Weighted cluster bounds for the t–J–V model on a chain with four-rings and three sites per cell at n = 2/3

Spin-½ electrons move on an infinite one-dimensional lattice with sites A, B and C in each cell, and the operators c are projected so that no site is doubly occupied. Each cell's bonds, with the far end's cell offset in brackets, are of four types:
  α: A–C
  β: B–C
  γ: A–B(1), B–A(1)
  δ: B–B(1)
Coordination numbers are 3 for A, 5 for B, and 2 for C.

  H = Σ_bonds [−t T_ij + V n_i n_j + J(S_i·S_j − (1/4) n_i n_j)],

with T_ij = Σ_σ (c†_iσ c_jσ + h.c.), n_i = n_i↑ + n_i↓ and S_i the spin at i. Here t = 1, V = 2 and J = 1.5. There are n = 2/3 electrons per site, or 2 per cell, and e is the ground-state energy per site. How well do clusters of 2 to 10 sites bound e from below?

Bounds are rounded outwards (lower ones down, upper ones up), and levels are rounded down unless marked “about”. Unless stated otherwise, gaps and percentages come from the printed numbers.

Single bonds. Sharing each site's terms equally among its bonds writes H − μ Σ n_i, with μ = 4, as a sum of two-site operators h.
  α, 1 per cell (1 = A, 2 = C): h = −T_12 + 1.5 S_1·S_2 + 1.625 n_1 n_2 − (4/3) n_1 − 2 n_2. With N = 0 to 2 electrons the lowest levels are 0, −5/3 − (1/3)√10 ≥ −2.7208 and −17/6.
  β, 1 per cell (1 = B, 2 = C): h = −T_12 + 1.5 S_1·S_2 + 1.625 n_1 n_2 − 0.8 n_1 − 2 n_2. The levels are 0, −1.4 − 0.2√34 ≥ −2.5662 and −2.3.
  γ, 2 per cell (1 = A, 2 = B): h = −T_12 + 1.5 S_1·S_2 + 1.625 n_1 n_2 − (4/3) n_1 − 0.8 n_2. The levels are 0, −16/15 − (1/15)√241 ≥ −2.1017 and −49/30.
  δ, 1 per cell (1 = B, 2 = B): h = −T_12 + 1.5 S_1·S_2 + 1.625 n_1 n_2 − 0.8(n_1 + n_2). The levels are 0, −1.8 and −1.1.
A cell has ⟨Σ n_i⟩ = 2, so e ≥ [−2.8334 − 2.5662 + 2 × (−2.1017) − 1.8 + 4 × 2]/3 ≥ −1.1344.

Upper bounds come from trial states. Uncorrelated sites, filled at random, have energy 65/54. A Fermi sea with one fixed spin direction on each site (hardly any net spin) gives e ≤ 0.1516. Matrix-product states of bond dimension 16, 40 and 100 give e ≤ −0.1712, −0.1780 and −0.1787. A gap is the distance from a lower bound to −0.1787, relative to the energy 65/54 + 0.1787 ≈ 1.3824 gained over the uncorrelated sites.

Anderson's clusters. Averaging a ground state over the lattice's symmetries keeps its energy and gives equivalent terms equal means. So if a cluster operator h has the same total coefficient, for each type of term, as one cell of H − μ Σ n_i, then 3e − 2μ = ⟨h⟩, which is at least the lowest level λ of h over all sectors of particle number and Sᶻ. Each bound has its own best μ, and a cluster's means refer to a mixture of the lowest states of h with the right density. Several clusters (I, II, …) may share h, and then their λ add. In equal sharing, each of them counts once for every symmetric copy that it has per cell. The table gives the lower bound on e when each total is shared equally, and when the shares are optimized. Sites are named by position, so B1 is site B of cell 1.
row | sites | shape | bonds | largest sector | equal weights | optimized | gap | seconds
(a) | A0 B0 C0; A0 B0 B1 | path; path | 1α 1β; 1γ 1δ | 6 | −0.9896 | −0.8576 | 49% | <0.1
(b) | A0 B0 C0 B1 | 4-ring | 1α 1β 1γ 1δ | 12 | −0.5371 | −0.5026 | 23% | <0.1
(c) | B0 A1 B1 C1 B2 | three 4-rings | 1α 1β 2γ 2δ | 30 | −0.3550 | −0.2923 | 8.2% | <0.1
(d) | A0 B0 C0 A1 B1 C1 | two 4-rings | 2α 2β 2γ 1δ | 90 | −0.4699 | −0.4699 | 21% | <0.1
(e) | A0 B0 A1 B1 C1 B2 | three 4-rings, one dangling site | 1α 1β 3γ 2δ | 90 | −0.5311 | −0.2796 | 7.3% | 0.1
(f) | A0 B0 C0 A1 B1 C1 B2 | four 4-rings | 2α 2β 3γ 2δ | 210 | −0.3662 | −0.2664 | 6.3% | 0.3
(g) | A0 B0 A1 B1 C1 A2 B2 | three 4-rings, two dangling sites | 1α 1β 4γ 2δ | 210 | −0.5382 | −0.2549 | 5.5% | 0.2
(h) | B0 A1 B1 C1 A2 B2 C2 B3 | six 4-rings | 2α 2β 4γ 3δ | 560 | −0.2882 | −0.2395 | 4.4% | 0.4
(i) | A0 B0 C0 A1 B1 C1 A2 B2 C2 | five 4-rings | 3α 3β 4γ 2δ | 1680 | −0.3169 | −0.2290 | 3.6% | 1
(j) | A0 B0 A1 B1 C1 A2 B2 C2 B3 | six 4-rings, one dangling site | 2α 2β 5γ 3δ | 1680 | −0.3815 | −0.2073 | 2.1% | 2
(k) | A0 B0 C0 A1 B1 C1 A2 B2 C2 B3 | seven 4-rings | 3α 3β 5γ 3δ | 4200 | −0.3041 | −0.2066 | 2.0% | 19
(l) | A0 B0 A1 B1 C1 A2 B2 C2 A3 B3 | six 4-rings, two dangling sites | 2α 2β 6γ 3δ | 4200 | −0.4487 | −0.2002 | 1.6% | 5
With equal weights (d), (e), (f), (g), (i), (j), (k) and (l) each lose to some smaller cluster. Optimized, (e) with 6 sites beats every equal-weight row. At equal size, optimized (g) beats (f) and (l) beats (k) despite having fewer bonds.

Number the sites as listed, from 1. Row (a) has bonds α 13, β 23 in I and γ 13, δ 23 in II. Its optimized weights, at μ = 2.31, round to
  h on I = −T_13 − T_23 + 1.5 S_1·S_3 + 1.5 S_2·S_3 + 1.625 n_1 n_3 + 1.625 n_2 n_3 − 0.46 n_1 − 0.3 n_2 − 2.31 n_3.
  h on II = −2 T_13 − T_23 + 3 S_1·S_3 + 1.5 S_2·S_3 + 3.25 n_1 n_3 + 1.625 n_2 n_3 − 1.85 n_1 + 0.13 n_2 − 2.14 n_3.
With 0, 1, 2, … electrons the lowest levels are about 0.00, −3.058, −3.065, −1.32 on I; 0.00, −4.130, −4.127, −1.41 on II. The proved minima give e ≥ [−3.0650 − 4.1296 + 2.31 × 2]/3 = −0.8582. A separate certificate, not shown, has less rounded coefficients, and its own minima over all particle numbers give −0.8576.

Row (c) has bonds α 24, β 34, γ 12 25, δ 13 35. Its optimized weights, at μ = 3.98, round to
  h = −T_24 − T_34 − 2(T_12 + T_25)/2 − (T_13 + T_35)/2 + 1.5 S_2·S_4 + 1.5 S_3·S_4 + 3(S_1·S_2 + S_2·S_5)/2 + 1.5(S_1·S_3 + S_3·S_5)/2 + 1.625 n_2 n_4 + 1.625 n_3 n_4 + 3.25(n_1 n_2 + n_2 n_5)/2 + 1.625(n_1 n_3 + n_3 n_5)/2 − 3.98 n_2 − 2.14(n_1 + n_5)/2 − 1.84 n_3 − 3.98 n_4.
The levels are about 0.00, −5.43, −8.838, −8.837, −8.62, −6.99. The proved minimum gives e ≥ [−8.8376 + 3.98 × 2]/3 ≥ −0.2926. A separate certificate with less rounded coefficients gives −0.2923.

Row (e) has bonds α 35, β 45, γ 14 23 36, δ 24 46. Its optimized weights, at μ = 3.68, round to
  h = −T_35 − T_45 − 0.11 T_14 − 1.89(T_23 + T_36)/2 − (T_24 + T_46)/2 + 1.5 S_3·S_5 + 1.5 S_4·S_5 + 0.84 S_1·S_4 + 2.16(S_2·S_3 + S_3·S_6)/2 + 1.5(S_2·S_4 + S_4·S_6)/2 + 1.625 n_3 n_5 + 1.625 n_4 n_5 + 0.83 n_1 n_4 + 2.42(n_2 n_3 + n_3 n_6)/2 + 1.625(n_2 n_4 + n_4 n_6)/2 − 0.14 n_1 − 3.54 n_3 − 1.87(n_2 + n_6)/2 − 1.81 n_4 − 3.68 n_5.
The levels are about 0.00, −5.07, −8.195, −8.198, −8.199, −7.38, −5.90. The proved minimum gives e ≥ [−8.1995 + 3.68 × 2]/3 ≥ −0.2799. A separate certificate with less rounded coefficients gives −0.2796.

Row (i) has bonds α 13 46 79, β 23 56 89, γ 15 24 48 57, δ 25 58. In its certificate, at μ = 3.3, h is the sum over rows of the coefficient times the average of the operators.
operators | equal share | mean at equal shares (uncertified) | optimized coefficient, rounded
T_ij on α bonds, total −1:
  T_13, T_79 | 2/3 | 0.21 | −0.1
  T_46 | 1/3 | 0.29 | −0.9
T_ij on β bonds, total −1:
  T_23, T_89 | 2/3 | 0.55 | −0.17
  T_56 | 1/3 | 0.29 | −0.83
T_ij on γ bonds, total −2:
  T_15, T_57 | 1/2 | 0.41 | −1
  T_24, T_48 | 1/2 | 0.60 | −1
S_i·S_j on α bonds, total 1.5:
  S_1·S_3, S_7·S_9 | 2/3 | −0.51 | 0.71
  S_4·S_6 | 1/3 | −0.33 | 0.79
n_i n_j on α bonds, total 1.625:
  n_1 n_3, n_7 n_9 | 2/3 | 0.71 | 0.46
  n_4 n_6 | 1/3 | 0.49 | 1.165
S_i·S_j on β bonds, total 1.5:
  S_2·S_3, S_8·S_9 | 2/3 | −0.08 | 0.38
  S_5·S_6 | 1/3 | −0.02 | 1.12
n_i n_j on β bonds, total 1.625:
  n_2 n_3, n_8 n_9 | 2/3 | 0.29 | −0.635
  n_5 n_6 | 1/3 | 0.16 | 2.26
S_i·S_j on γ bonds, total 3:
  S_1·S_5, S_5·S_7 | 1/2 | −0.02 | 2.12
  S_2·S_4, S_4·S_8 | 1/2 | −0.05 | 0.88
n_i n_j on γ bonds, total 3.25:
  n_1 n_5, n_5 n_7 | 1/2 | 0.14 | 2.32
  n_2 n_4, n_4 n_8 | 1/2 | 0.14 | 0.93
n_i on A, total −3.3:
  n_1, n_7 | 2/3 | 0.89 | −0.91
  n_4 | 1/3 | 0.56 | −2.39
n_i on B, total −3.3:
  n_2, n_8 | 2/3 | 0.46 | −0.64
  n_5 | 1/3 | 0.20 | −2.66
n_i on C, total −3.3:
  n_3, n_9 | 2/3 | 0.81 | 0.06
  n_6 | 1/3 | 0.91 | −3.36
The terms that leave no choice add −(T_25 + T_58)/2 + 1.5(S_2·S_5 + S_5·S_8)/2 + 1.625(n_2 n_5 + n_5 n_8)/2.
The levels are about 0.00, −4.35, −6.80, −7.12, −7.289, −7.266, −7.287, −7.286, −7.05, −4.59. The proved minimum gives e ≥ [−7.2888 + 3.3 × 2]/3 = −0.2296. A separate certificate with less rounded coefficients gives −0.2290. Equal weights let ⟨n_1⟩ exceed ⟨n_4⟩ by 0.33, and the optimum brings both to about 0.80.

Reweighting (i) gains 0.0879, or 64% of its gap at equal weights. By the unrounded bounds of separate runs, reweighting only T_ij gives 52% of that gain, only n_i gives 49%, only S_i·S_j gives 23% and only n_i n_j gives 17%. Reweighting all but T_ij gives 84%, all but n_i gives 89%, all but S_i·S_j gives 89% and all but n_i n_j gives 88%.

The gap 0.0503 of (i) splits among the terms of H by the difference of their uncertified means:
term | coefficient per site | mean in the bound | in the best trial state | part of the gap
T_ij on α bonds | −1/3 | 0.1804 | 0.1668 | 0.005
T_ij on β bonds | −1/3 | 0.3879 | 0.4660 | −0.026
T_ij on γ bonds | −2/3 | 0.4809 | 0.4114 | 0.046
T_ij on δ bonds | −1/3 | 0.3408 | 0.2407 | 0.033
S_i·S_j on α bonds | 0.5 | −0.4980 | −0.5490 | −0.026
n_i n_j on α bonds | 13/24 | 0.7128 | 0.7489 | 0.020
S_i·S_j on β bonds | 0.5 | −0.0467 | −0.0325 | 0.007
n_i n_j on β bonds | 13/24 | 0.2268 | 0.1765 | −0.027
S_i·S_j on γ bonds | 1 | −0.0462 | −0.0279 | 0.018
n_i n_j on γ bonds | 13/12 | 0.1679 | 0.1697 | 0.002
S_i·S_j on δ bonds | 0.5 | −0.0188 | −0.0061 | 0.006
n_i n_j on δ bonds | 13/24 | 0.0586 | 0.0431 | −0.008

Result: −0.2002 ≤ e ≤ −0.1787, a gap of 1.6%. The lower bound comes from row (l), by a separate certificate that is not shown. The best mean-field energy found, 0.1516, is too high by 0.3303 to 0.3518.